Density-matrix conditions for a C₁₂H₁₂ non-Kekulé diradical with one square in the Hubbard model

The molecule is C₁₂H₁₂, with the SMILES [CH2]C([CH2])=CC=C(C=C)C1=CC=C1. Its 12 carbons, numbered in that order, have one π orbital each, and the 12 bonds are 1–2–3, 4–5–6–7–8, 9–10–11–12, 2–4, 6–9 and 9–12. The Hamiltonian is H = −t Σ hᵢⱼ + U Σ nᵢ↑nᵢ↓, where hᵢⱼ = Σσ (c†ᵢσ cⱼσ + h.c.) hops along a bond. Here t = 1 and U = 4, so energies are in units of t.

We bound E₀, the lowest energy of this finite lattice model with 12 π electrons and any spin, by minimizing ⟨H⟩ under conditions that every two-electron density matrix obeys. The dual solutions are verified in interval arithmetic.

Bounds are rounded outwards (lower ones down, upper ones up, after a tiny safety margin that can shift even round values). Gaps, gains and their percentages come from the printed numbers.

The Hückel levels are ±2.288, ±1.879, ±1.532, ±0.874, ±0.347 and 0 (twice), so 12 free electrons leave an open shell, with two in the two orbitals at 0. The best determinant found, with Sᶻ = 1, gives E₀ ≤ −5.441 and a Lanczos vector of spin 1 over 853,776 determinants gives E₀ ≤ −6.465, a correlation energy of 1.024.

Averaged over spin rotations and the four permutations of the atoms that preserve H, the one- and two-electron density matrices have 2967 distinct entries, which fix ⟨H⟩ and are tied by ⟨Σnᵢ⟩ = 12 and ⟨c†c(Σnᵢ − 12)⟩ = 0. Condition D asks for ⟨A†A⟩ ≥ 0 for every combination A of products cc, which gives blocks of 78 singlet and 66 triplet pairs. Alone, it lets all 66 electron pairs take the ground state of two electrons with the one-body terms divided by 11. That energy is at least −0.3813 for a singlet and −0.3789 for a triplet, so E₀ ≥ 66×(−0.3813) = −25.1658. This puts 9.32 electrons in one orbital.

Q does the same for c†c†, and G for c†c less a constant, with 144 charge and 144 spin operators. T1 and T2 ask for ⟨A†A + AA†⟩ ≥ 0 with A made of ccc or of c†cc, in which three-electron terms cancel. Here their terms lie on at most two atoms or on one of the 15 connected triples. Symmetry splits the blocks further.

conditions | largest block | seconds | E₀ ≥ | gap/correlation energy
DQ | 57 | 11 | −9.651 | 311%
DG | 102 | 29 | −7.023 | 54%
DQG | 102 | 29 | −6.952 | 48%
DQG + T1 | 113 | 39 | −6.799 | 33%
DQG + T2 terms within a bond | 102 | 33 | −6.952 | 48%
DQG + T2 terms on any two atoms | 286 | 54 | −6.741 | 27%
DQG + T1 + T2 | 349 | 76 | −6.659 | 19%

The optima found violate the missing conditions by these lowest eigenvalues, for A with a unit vector of coefficients over distinct products of spin orbitals.

optimum | Q (singlet, triplet) | G (charge, spin) | T1 (spin ½, 3/2) | T2 (spin ½, 3/2)
D | −4.8, −4.8 | −22, −47 | −3.6, −2.4 | −20, −19
DQ | imposed | −0.83, −0.78 | −0.14, −0.064 | −0.80, −0.72
DG | −0.069, −0.013 | imposed | −0.053, −0.031 | −0.075, −0.039
DQG | imposed | imposed | −0.017, −0.029 | −0.033, −0.040
DQG + T1 | imposed | imposed | imposed | −0.053, −0.032

A most violated T2 operator at the DQG optimum has 0%, 19% and 81% of its weight on one, two and three atoms. Of the 0.293 that T1 and T2 gain together, T1 alone brings 52% and T2 within bonds 0%. Taking one block out of DQG lowers its unrounded bound by 0.396 for G's spin block, 0.167 for G's charge block, 0.065 for D's singlets and 0.065 for Q's singlets, and by under 0.001 for D's triplets or Q's triplets. Some of the uncertified optimal moments compare with the symmetry-averaged trial state's as follows.

moment | DQ | DQG | all five | trial state
⟨n₁↑n₁↓⟩ | 0.035 | 0.051 | 0.054 | 0.056
⟨n₂↑n₂↓⟩ | 0.059 | 0.110 | 0.121 | 0.120
⟨n₄↑n₄↓⟩ | 0.048 | 0.086 | 0.095 | 0.096
⟨n₅↑n₅↓⟩ | 0.054 | 0.093 | 0.100 | 0.102
⟨n₆↑n₆↓⟩ | 0.054 | 0.103 | 0.116 | 0.118
⟨h₁₂⟩ | 1.134 | 0.960 | 0.963 | 0.973
⟨h₂₄⟩ | 0.642 | 0.786 | 0.772 | 0.705
⟨h₄₅⟩ | 1.415 | 1.113 | 1.132 | 1.151
⟨h₅₆⟩ | 0.783 | 0.861 | 0.864 | 0.811
⟨h₆₇⟩ | 0.706 | 0.792 | 0.764 | 0.716
⟨S₁·S₂⟩ | −0.903 | −0.360 | −0.339 | −0.337
⟨S₂·S₄⟩ | −0.289 | −0.228 | −0.195 | −0.167
⟨S₄·S₅⟩ | −1.224 | −0.414 | −0.405 | −0.425
⟨S₅·S₆⟩ | −0.416 | −0.254 | −0.249 | −0.219
natural occupation 5 | 1.739 | 1.408 | 1.385 | 1.398
natural occupation 6 | 1.000 | 1.000 | 1.000 | 1.000
natural occupation 7 | 1.000 | 1.000 | 1.000 | 1.000
natural occupation 8 | 0.261 | 0.592 | 0.614 | 0.602

As U varies, the first three rungs give these lower bounds.

U | best determinant | trial spin | E₀ ≤ | DQ | DG | DQG | last gap/correlation energy
−4 | −29.120 | 0 | −30.465 | −264.001 | −31.072 | −30.951 | 36%
1 | −11.124 | 1 | −11.328 | −12.085 | −11.414 | −11.397 | 34%
2 | −8.646 | 1 | −9.284 | −11.040 | −9.547 | −9.501 | 34%
4 | −5.441 | 1 | −6.465 | −9.651 | −7.023 | −6.952 | 48%
8 | −2.926 | 1 | −3.795 | −7.968 | −4.447 | −4.397 | 69%
16 | −1.490 | 1 | −2.008 | −6.120 | −2.506 | −2.487 | 92%